Six s and d bosons between the U(5) and SU(3) limits: the lowest L = 6 level

In the interacting boson model of a nucleus, six bosons occupy one s and five d states. With n_d the number of d bosons, d̃_m = (−1)^m d_(−m) and T_k = [d† × d̃] coupled to rank k,
H = 50 n_d − Q·Q + n_d², Q = d†s + s†d̃ − (√7/2) T₂,
in units of the quadrupole strength. Bound E, the lowest energy with angular momentum L = 6.

After allowing for any numerical error, bounds are rounded outwards (lower ones down, upper ones up). Gaps come from the printed numbers.

Q is a generator of SU(3), and Q·Q = C/2 − 3L(L + 1)/8, with the Casimir C = λ² + μ² + λμ + 3λ + 3μ. So at L = 6, H = f − 0.5 C, with f = 50 n_d + n_d² + 15.75, and E is at least the sum of the parts' minima. This L allows the d-boson seniorities τ = 3, 4, 5, 6 with n_d = τ, τ + 2, …, and f is least at n_d = 3, τ = 3. With C ≤ 12·15 (at λ = 12, μ = 0), E ≥ 174.75 − 90 ≥ 84.75.

H is also a sum over 15 pairs, once one-body terms are shared among 5 partners. On the pair states (s², d²) of spin 0, (sd, d²) of spin 2 and d² of spin 4, the pair Hamiltonian, rounded so that its lowest eigenvalues can only fall, is [−2, −4.4722; −4.4722, 17.8], [6.65, 3.7417; 3.7417, 22.05] and 20.3, with lowest eigenvalues ≥ −2.9633, 5.789 and 20.3. So E ≥ 15·(−2.9633) ≥ −44.45. Fixing ⟨L·L⟩ = 42 gives 54.75. Subtracting the best squares of one-body operators first gains next to nothing, and gives 54.75.

The lowest L = 6 states of the three symmetry limits, and diagonalization (17 states), give upper bounds. The relaxations' moments are uncertified.
source | bound on E | ⟨n_d⟩ | ⟨n_d²⟩ | ⟨Q·Q⟩
U(5) vibrator | ≤ 114.76 | 3.00 | 9.00 | 44.25
O(6) γ-soft rotor | ≤ 130.83 | 3.43 | 12.43 | 53.04
SU(3) rotor | ≤ 158.57 | 4.27 | 19.18 | 74.25
diagonalization | ≤ 108.95 | 3.10 | 9.70 | 55.55
with squares (30 ms) | ≥ 54.75 | 1.71 | 10.27 | 41.12
pairs and L·L (20 ms) | ≥ 54.75 | 1.71 | 10.27 | 41.12
So 84.75 ≤ E ≤ 108.95, with the lower bound from the separate Casimirs. Relative to the quadrupole energy 55.55, the gaps are 44% for the separate Casimirs, 98% for pairs with ⟨L·L⟩ fixed and 98% with squares. Those last two fix only the mean of L·L, and mixing 7/26 of the true L = 12 level into the L = 0 one meets that at the energy (7/26)·304.50 + (19/26)·(−33.40) ≈ 57.57, which no positivity condition could exclude.

Two lower bounds and the upper bound, for even L up to 8:
L | Casimirs | with squares | E ≤
0 | −90.00 | −33.43 | −33.40
2 | −36.75 | −21.62 | 8.59
4 | 21.50 | 6.97 | 55.84
6 | 84.75 | 54.75 | 108.95
8 | 153.00 | 120.47 | 168.08
E(2) − E(0) lies between 11.78 and 42.02, and the ratio [E(4) − E(0)]/[E(2) − E(0)] between 1.30 and 7.58.